Bounds on the width of the lowest band of a planar rotor in the potential 2 cos φ + 3 cos 3φ

A planar rotor has H = (n − g)² + V in units of its rotational constant, with V = 2 cos φ + 3 cos 3φ and n = −i d/dφ on functions of period 2π. A flux of g quanta threads its ring. V has a local minimum of −5.00 at φ = π; local minima of −2.06 at φ ≈ ±1.11; local maxima of 2.06 at φ ≈ ±2.03; a local maximum of 5.00 at φ = 0. Bound the width of the lowest band, Δ, which is the ground energy at g = ½ minus that at g = 0.

Bounds, including derived ones, are rounded outwards (lower ones down, upper ones up). The relative width of Δ's interval comes from the printed numbers.

Gauging g away makes ψ periodic at g = 0 and antiperiodic at g = ½. Let E₀ be the lowest periodic level, and E₊ and E₋ the lowest even and odd antiperiodic ones, so that Δ = min(E₊, E₋) − E₀. In z = cos φ, V = 12z³ − 7z. Each of these states has the sign of a known function G, so μₜ = ∫zᵗ Gψ dφ are moments of a positive measure (Handy and Bessis). Write (H − E)Gh = GR, with primes for d/dz. Then ∫GRψ = 0 for h = zᵗ is their recursion, and their Hankel minors are nonnegative.
For E₀, with G = 1 and μ₀ = 1:
  R = (z² − 1)h″ + zh′ + (12z³ − 7z − E)h
  12μₜ₊₃ − 7μₜ₊₁ + [t² − E]μₜ − t(t − 1)μₜ₋₂ = 0
  μ₃ = (E + 7μ₁)/12
  μ₄ = (−μ₁ + Eμ₁ + 7μ₂)/12
  μ₅ = (24 + 7E + 49μ₁ − 48μ₂ + 12Eμ₂)/144
  μ₂μ₄ − μ₃² = (−E² − 14Eμ₁ − 49μ₁² − 12μ₁μ₂ + 12Eμ₁μ₂ + 84μ₂²)/144 ≥ 0
For E₊, with G = cos(φ/2) and μ₀ = 1:
  R = (z² − 1)h″ + (2z − 1)h′ + (12z³ − 7z + 0.25 − E)h
  12μₜ₊₃ − 7μₜ₊₁ + [0.25(2t + 1)² − E]μₜ − tμₜ₋₁ − t(t − 1)μₜ₋₂ = 0
  μ₃ = (−1 + 4E + 28μ₁)/48
  μ₄ = (4 − 9μ₁ + 4Eμ₁ + 28μ₂)/48
  μ₅ = (89 + 28E + 292μ₁ − 300μ₂ + 48Eμ₂)/576
  μ₂μ₄ − μ₃² = (−1 + 8E − 16E² + 56μ₁ − 224Eμ₁ + 192μ₂ − 784μ₁² − 432μ₁μ₂ + 192Eμ₁μ₂ + 1344μ₂²)/2304 ≥ 0
For E₋, with G = sin(φ/2) and μ₀ = 1:
  R = (z² − 1)h″ + (2z + 1)h′ + (12z³ − 7z + 0.25 − E)h
  12μₜ₊₃ − 7μₜ₊₁ + [0.25(2t + 1)² − E]μₜ + tμₜ₋₁ − t(t − 1)μₜ₋₂ = 0
  μ₃ = (−1 + 4E + 28μ₁)/48
  μ₄ = (−4 − 9μ₁ + 4Eμ₁ + 28μ₂)/48
  μ₅ = (89 + 28E + 100μ₁ − 300μ₂ + 48Eμ₂)/576
  μ₂μ₄ − μ₃² = (−1 + 8E − 16E² + 56μ₁ − 224Eμ₁ − 192μ₂ − 784μ₁² − 432μ₁μ₂ + 192Eμ₁μ₂ + 1344μ₂²)/2304 ≥ 0

An h with R > 0 contradicts this, and so excludes E. For G = 1 and E = −1.5,
  h = z⁵ − z⁴ − 0.3z² + z − 0.1
  h′ = 5z⁴ − 4z³ − 0.6z + 1
  h″ = 20z³ − 12z² − 0.6
  R = 12z⁸ − 12z⁷ − 7z⁶ + 29.9z⁵ − 5.5z⁴ − 19.1z³ + 3.35z² + 3.2z + 0.45
R is positive for −1 < z < 1, with minimum 0.078 at z ≈ −0.200. Here h changes sign at z ≈ 0.103. Kept only where h < 0, so that hR < 0, the test function is a trial state of energy below E, so E₀ < −1.5.
For G = sin(φ/2) and E = −2.1,
  h = −z⁵ + z² + 0.5z + 0.9
  h′ = −5z⁴ + 2z + 0.5
  h″ = −20z³ + 2
  R = −12z⁸ + 7z⁶ − 20.35z⁵ + z⁴ + 23.8z³ + 4.85z² − 2.125z + 0.615
R is positive for −1 < z < 1, with minimum 0.085 at z ≈ −0.740. As h > 0 too, the local energy E + R/h exceeds E, and E₋ > −2.1 (Barta).
The table has the best bounds found as more moments are used, each with an exactly checked h. Diagonalization guides the search for E.

moments up to | E₀ | E₊ | E₋ | Δ | seconds
z⁴ | [−4.55, 2.33] | [−3.35, 3.29] | [−4.35, 2.27] | ≤ 6.82 | 0.06
z⁶ | [−2.70, 0.71] | [−0.08, 1.37] | [−2.52, −0.34] | ≤ 2.36 | 0.06
z⁸ | [−2.11, −1.59] | [0.28, 0.66] | [−2.01, −1.69] | ≤ 0.42 | 0.07
z¹⁰ | [−1.883, −1.825] | [0.504, 0.540] | [−1.870, −1.838] | ≤ 0.045 | 0.08
z¹² | [−1.8570, −1.8520] | [0.5198, 0.5227] | [−1.8544, −1.8520] | ≤ 0.005 | 0.09
z¹⁶ | [−1.854485, −1.854469] | [0.5213417, 0.5213490] | [−1.8530985, −1.8530923] | [0.0013705, 0.0013927] | 0.1
z²⁰ | [−1.85447702, −1.85447699] | [0.52134523, 0.52134525] | [−1.85309528, −1.85309526] | [0.00138171, 0.00138176] | 0.2

The last interval for Δ has a width of 3.6×10⁻⁵ times its midpoint. At g = ½ the ground state is odd about φ = 0 in this gauge, and the first excitation energy lies in [2.37444049, 2.37444053].

The same method gives Δ as the moment of inertia is scaled, with V and the unit of energy kept. The factor 3 was not tried, as diagonalization gives too small a Δ there.

factor | Δ
0.5 | [0.0428979, 0.0429001]
1 | [0.00138171, 0.00138176]
2 | [0.00000601980, 0.00000602033]